Nucleation of superconductivity in a film in a reversing magnetic field

The linearized Ginzburg–Landau operator H = −∂²/∂x² + (−i∂/∂y − A(x))² + V(x) acts in the continuum strip, with ∂ψ/∂x = 0 at x = 0 and ∂ψ/∂x = 0 at x = 4.5. The field B = A′ is 2 for 0 < x < 1, −2 for 1 < x < 3 and 1 for 3 < x < 4.5, and A(0) = 0. V is −0.5 for 3 < x < 4.5, and otherwise 0. Enclose E, the bottom of the spectrum.

Bounds are rounded outwards (lower ones down, upper ones up), and the least values of G and the parabolas' minima are rounded down. Gaps come from the printed numbers.

Here A = 2x, −2x + 4 and x − 5 in turn. For ψ = e^(iky)f(x), the potential for f is (A − k)² + V, with lowest level E(k).

From above, take f = −57 + 44x − 4x² on 1.5 < x < 4.5, and 0 elsewhere.
x | ∫f² | ∫f′² | ∫Af² | ∫A²f²
1.5 to 3 | 8523/10 | 1032 | −20457/20 | 107451/70
3 to 4.5 | 39573/10 | 312 | −181989/40 | 1658763/280
The best k is ⟨A⟩ ≈ −1.1586, with energy 0.2794 + 1.5509 − 1.3424 − 0.4114 (the last from V), so E ≤ 0.077.

At k = −1.1, for any continuous F, expanding ∫(f′ + Ff)² ≥ 0 bounds E(k) by the least of G = F′ − F² + (A + 1.1)² + V.
x | F | G | least
0 to 0.5 | −1.36x | −0.15 + 4.4x + 2.1504x² | −0.150
0.5 to 1 | 1.12 − 3.6x | −3.6444 + 12.464x − 8.96x² | −0.141
1 to 1.5 | −2.96 + 0.48x | 17.7284 − 17.5584x + 3.7696x² | −0.128
1.5 to 2 | −4.1 + 1.24x | 10.44 − 10.232x + 2.4624x² | −0.175
2 to 2.5 | −4.18 + 1.28x | 9.8176 − 9.6992x + 2.3616x² | −0.142
2.5 to 3 | −2.98 + 0.8x | 17.9296 − 15.632x + 3.36x² | −0.151
3 to 3.5 | −1.66 + 0.36x | 12.3144 − 6.6048x + 0.8704x² | −0.140
3.5 to 4 | −1.8 + 0.4x | 11.87 − 6.36x + 0.84x² | −0.169
4 to 4.5 | −1.64 + 0.36x | 12.3804 − 6.6192x + 0.8704x² | −0.170
The boundary terms have the right sign, as F(0) = 0 ≥ 0 and F(4.5) = −0.02 ≤ 0, so E(−1.1) ≥ −0.175, against an uncertified estimate of 0.028.

A ranges from −2 to 2, and beyond those k the potential only rises. In between, E(k) − k² is a minimum of functions linear in k, so it's concave and lies above its chords. Fine step potentials bound E(k) at each node:
k | E(k) ≥ | parabola below E back to the last node (rounded) | its minimum
−2 | 0.646 | – | –
−1.3 | 0.046 | k² + 2.4429k + 1.5317 | 0.046 at −1.3
−1.1 | 0.028 | k² + 2.3100k + 1.3590 | 0.024 at −1.16
0 | 1.094 | k² + 2.0691k + 1.0940 | 0.023 at −1.03
2 | 1.532 | k² − 1.7810k + 1.0940 | 0.301 at 0.89
The weakest stretch, −1.1 to 0, gives E ≥ 0.023.

Finite elements at k = −1.146 give E ≤ 0.02630. Adding nodes where the bound is weakest, with each E(k) bounded to five places:
nodes | weakest k | lower | gap/max abs(B) | seconds
2 | −0.11 | −3.0 | 1.5 | 0.08
4 | −1.21 | 0.0166 | 0.0049 | 0.1
7 | −1.16 | 0.02618 | 6.0e-5 | 0.2
With 7 nodes, the parabolas stay above the unrounded upper bound outside [−1.3, −1.1], so any minimizing k lies there.

At k = −1.146, ⟨x⟩ ≈ 3.69, ⟨(A − k)²⟩ ≈ 0.200 and E″ ≈ 1.7, and the regions hold 6.1e-5, 0.1346 and 0.8653 of the state (uncertified).